Testing a bound from the variance for a quartic single well

(a) A particle on the line has H = −d²/dx² + V with V = x⁴/5 − x³/2 − x/4 (ħ²/2m = 1). E₀ is its lowest energy. The state ψ = φ = e^(−(x − 3/2)²/2) has mean energy η and variance σ². Let C = η − σ. Prove or refute the claim E₀ ≥ C.
(b) A particle on the line has H = −d²/dx² + V with V = 2x⁴ − x³/2 − x/4 (ħ²/2m = 1). The state ψ = φ = e^(−x²) has mean energy η and variance σ². The rest is as in (a).

Bounds are rounded outwards (lower ones down, upper ones up), and in the proof C is rounded towards E₀. Gaps and percentages come from the rounded numbers as printed.

(a) For ψ = φ = e^(−(x − 3/2)²/2), Hψ = (x⁴/5 − x³/2 − x² + 11x/4 − 5/4)φ. Averaging over the normalized φ², x is Gaussian with mean 3/2 and variance 1/2, so ⟨x⟩ = 3/2, ⟨x²⟩ = 11/4, ⟨x³⟩ = 45/8, ⟨x⁴⟩ = 201/16, ⟨x⁵⟩ = 963/32, ⟨x⁶⟩ = 4899/64, ⟨x⁷⟩ = 26253/128 and ⟨x⁸⟩ = 147345/256. Then
  (ψ, Hψ) = ⟨x⁴/5 − x³/2 − x² + 11x/4 − 5/4⟩ = 201/80 − 45/16 − 11/4 + 33/8 − 5/4 = −7/40
  ‖Hψ‖² = ⟨x⁸/25 − x⁷/5 − 3x⁶/20 + 21x⁵/10 − 9x⁴/4 − 17x³/4 + 161x²/16 − 55x/8 + 25/16⟩ = 29469/1280 − 26253/640 − 14697/1280 + 20223/320 − 1809/64 − 765/32 + 1771/64 − 165/16 + 25/16 = 299/640
so η = −7/40 and σ² = 299/640 − (7/40)² = 1397/3200. So C = −7/40 − √(1397/3200) = −7/40 − √2794/80 < −0.83. Some point of the spectrum lies within σ of η, but it need not be the lowest.

For real W(x), integrating ‖ψ′ + Wψ‖² by parts gives H = A†A + U, with A = d/dx + W and U = V + W′ − W². As A†A ≥ 0, E₀ ≥ inf U, and a number lies under U if the difference can be written with no negative term. With W = bx² + a, U = (1/5 − b²)x⁴ − x³/2 − 2abx² + (2b − 1/4)x − a², and inf U is largest near a = −0.634 and b = 0.251. For W = x²/4 − 2/3,
  W′ = x/2 and W² = x⁴/16 − x²/3 + 4/9
  U = 11x⁴/80 − x³/2 + x²/3 + x/4 − 4/9
  U + 1/2 = 11x⁴/80 − x³/2 + x²/3 + x/4 + 1/18 = (11/80)(x² − 20x/11 − 1/2)² + 43x²/2640 + 61/2880 ≥ 0
so E₀ ≥ −1/2 = −0.5. That exceeds C, so the claim is true here.

Upper bound. The mean energy of any trial state is at least E₀. Take ψ = φ = e^(−(x − 3/2)²/2), so that ψ′/φ = 3/2 − x. Averaging over the normalized φ², x is Gaussian with mean 3/2 and variance 1/2, so ⟨x⟩ = 3/2, ⟨x²⟩ = 11/4, ⟨x³⟩ = 45/8 and ⟨x⁴⟩ = 201/16. Then
  kinetic = ⟨x² − 3x + 9/4⟩ = 11/4 − 9/2 + 9/4 = 1/2
  potential = ⟨x⁴/5 − x³/2 − x/4⟩ = 201/80 − 45/16 − 3/8 = −27/40
and E₀ ≤ 1/2 − 27/40 = −7/40 < −0.17.

So −0.50 ≤ E₀ ≤ −0.17, a gap of 31% of the zero-point energy (1.07). Numerically (uncertified) E₀ ≈ −0.237. On the same scale the lower bound misses it by 25%, and the upper by 6.3%. C ≈ −0.836 lies below the numerical E₀ by 56% of that scale. The next level is near 1.22, against η ≈ −0.175.

(b) For ψ = φ = e^(−x²), (H − 1)ψ = (2x⁴ − x³/2 − 4x² − x/4 + 1)φ. Averaging over the normalized φ², x is Gaussian with mean 0 and variance 1/4, so ⟨x⟩ = 0, ⟨x²⟩ = 1/4, ⟨x³⟩ = 0, ⟨x⁴⟩ = 3/16, ⟨x⁵⟩ = 0, ⟨x⁶⟩ = 15/64, ⟨x⁷⟩ = 0 and ⟨x⁸⟩ = 105/256. Then
  (ψ, (H − 1)ψ) = ⟨2x⁴ − x³/2 − 4x² − x/4 + 1⟩ = 3/8 − 1 + 1 = 3/8
  ‖(H − 1)ψ‖² = ⟨4x⁸ − 2x⁷ − 63x⁶/4 + 3x⁵ + 81x⁴/4 + x³ − 127x²/16 − x/2 + 1⟩ = 105/64 − 945/256 + 243/64 − 127/64 + 1 = 195/256
so η = 1 + 3/8 = 11/8 and σ² = 195/256 − (3/8)² = 159/256. So C = 11/8 − √(159/256) = 11/8 − √159/16 < 0.587.

With W = ax, U = 2x⁴ − x³/2 − a²x² − x/4 + a, and inf U is largest near a = 1.08. For W = x,
  W′ = 1 and W² = x²
  U = 2x⁴ − x³/2 − x² − x/4 + 1
  U − 5/8 = 2x⁴ − x³/2 − x² − x/4 + 3/8 = 2(x² − x/8 − 1/3)² + (29/96)(x − 20/29)² + 19/2088 ≥ 0
so E₀ ≥ 5/8 = 0.625. That exceeds C, so the claim is true here.

Upper bound. Take ψ = φ = e^(−(x − 1/10)²), so that ψ′/φ = 1/5 − 2x. Averaging over the normalized φ², x is Gaussian with mean 1/10 and variance 1/4, so ⟨x⟩ = 1/10, ⟨x²⟩ = 13/50, ⟨x³⟩ = 19/250 and ⟨x⁴⟩ = 1013/5000. Then
  kinetic = ⟨4x² − 4x/5 + 1/25⟩ = 26/25 − 2/25 + 1/25 = 1
  potential = ⟨2x⁴ − x³/2 − x/4⟩ = 1013/2500 − 19/500 − 1/40 = 1711/5000
and E₀ ≤ 1 + 1711/5000 = 6711/5000 < 1.343.

So 0.625 ≤ E₀ ≤ 1.343, a gap of 52% of the zero-point energy (1.38). Numerically (uncertified) E₀ ≈ 1.3013. On the same scale the lower bound misses it by 49%, and the upper by 3.0%. C ≈ 0.5869 lies below the numerical E₀ by 52% of that scale. The next level is near 4.74, against η ≈ 1.38.